Two electrons in an elliptic quantum dot

Two electrons in a trap with frequencies 1 and 1.8 have the relative Hamiltonian H = p² + ¼[x² + 3.24y²] + λ/r on ℝ², in oscillator units, with λ = 9. E₁ ≤ E₂ ≤ … are its triplet levels that are even in x and odd in y.

Bounds, including ρ, are rounded outwards (lower ones down, upper ones up). Gaps come from the printed numbers.

At λ = 0, the levels (i + ½) + 1.8(j + ½), with i even and j odd, begin with 3.2 at (0, 1), 5.2 at (2, 1), 6.8 at (0, 3), 7.2 at (4, 1), 8.8 at (2, 3), 9.2 at (6, 1), 10.4 at (0, 5), 10.8 at (4, 3), 11.2 at (8, 1) and 12.4 at (2, 5). The tangent 9/r ≥ 13.5/2.66 − 4.5r²/2.66³ takes 0.95637 off each squared trap frequency, leaving modes 0.2089 and 1.5112. So E₁ ≥ 7.446 from 5.0752 + 0.5 × 0.2089 + 1.5 × 1.5112 and E₂ ≥ 7.864 from 5.0752 + 2.5 × 0.2089 + 1.5 × 1.5112.

Trial functions are rᵏ sin lθ exp(−0.325r²), with θ the angle from the x axis and |l| ≤ k ≤ D. H sends rᵏ to (l² − k²)rᵏ⁻² + λrᵏ⁻¹ + (1.3k + 1.3)rᵏ + (0.3875 − 0.56 cos²θ)rᵏ⁺², and between l = 1, 3 and 5, cos²θ has diagonal 1/4, 1/2, 1/2 and couplings 1/4 and 1/4.

Levels rise with λ, and if Eₙ₊₁ ≥ ρ, a state with mean η < ρ and variance σ² proves Eₙ ≥ η − σ²/(ρ − η). So start from E₁₀ ≥ 12.4, and raise λ while the Ritz value of E₉ (D = 28) stays under that.
λ | Ritz values just below η | η − σ²/(ρ − η) | from here on
3 | 10.01, 10.32, 11.77, 12.02 | 12.2479 − (2.6×10⁻⁹)/(12.4 − 12.2479) | E₉ ≥ 12.247
3.25 | 8.78, 10.10, 10.41, 11.85 | 12.1307 − (4.7×10⁻¹⁰)/(12.247 − 12.1307) | E₈ ≥ 12.13
3.75 | 8.61, 9.04, 10.28, 10.61 | 12.02101 − (2.16×10⁻¹¹)/(12.13 − 12.02101) | E₇ ≥ 12.021
7 | 8.45, 9.82, 10.60, 11.41 | 11.9071 − (1.9×10⁻¹⁰)/(12.021 − 11.9071) | E₆ ≥ 11.907
8.25 | 7.84, 9.00, 10.27, 11.12 | 11.8286 − (9.8×10⁻¹¹)/(11.907 − 11.8286) | E₅ ≥ 11.828
9 | 8.15, 9.32, 10.54 | 11.4242 − (6.2×10⁻¹²)/(11.828 − 11.4242) | E₄ ≥ 11.424

At λ = 9, take ρ = 11.424. On the lowest three Ritz vectors, each negative eigenvalue μ of H − ρ against (H − ρ)² gives one of Lehmann's lower bounds ρ + 1/μ, from E₃ down. E₁'s gap is relative to its Coulomb shift 4.95.
D | functions | E₃ | E₂ | E₁ | σ² for E₁ | gap | time
4 | 6 | [9.33, 11.69] | [8.11, 9.89] | ≤ 8.338 | 0.45 | – | 7 ms
6 | 12 | [9.62, 10.94] | [8.65, 9.46] | [8.06, 8.19] | 0.14 | 2.6% | 10 ms
8 | 20 | [10.13, 10.65] | [9.256, 9.344] | [8.1462, 8.1546] | 0.021 | 0.17% | 10 ms
12 | 42 | [10.525, 10.547] | [9.32174, 9.32268] | [8.151598, 8.151648] | 0.00016 | 0.0010% | 20 ms
16 | 72 | [10.54412, 10.54432] | [9.3225023, 9.3225071] | [8.15163517, 8.15163534] | 5.2×10⁻⁷ | 3.4×10⁻⁶% | 40 ms
24 | 156 | [10.544301534, 10.544301537] | [9.322506472, 9.322506473] | [8.151635305, 8.151635306] | 1.7×10⁻¹² | 2.0×10⁻⁸% | 0.11 s
Neither 5.2 nor 7.864 could have served as Temple's ρ for E₁. E₁'s trial state has weights 0.5113, 0.4148, 0.0675, 0.0060, 0.0004 in l = 1, 3, 5, 7, 9, and under 0.0001 in each other l.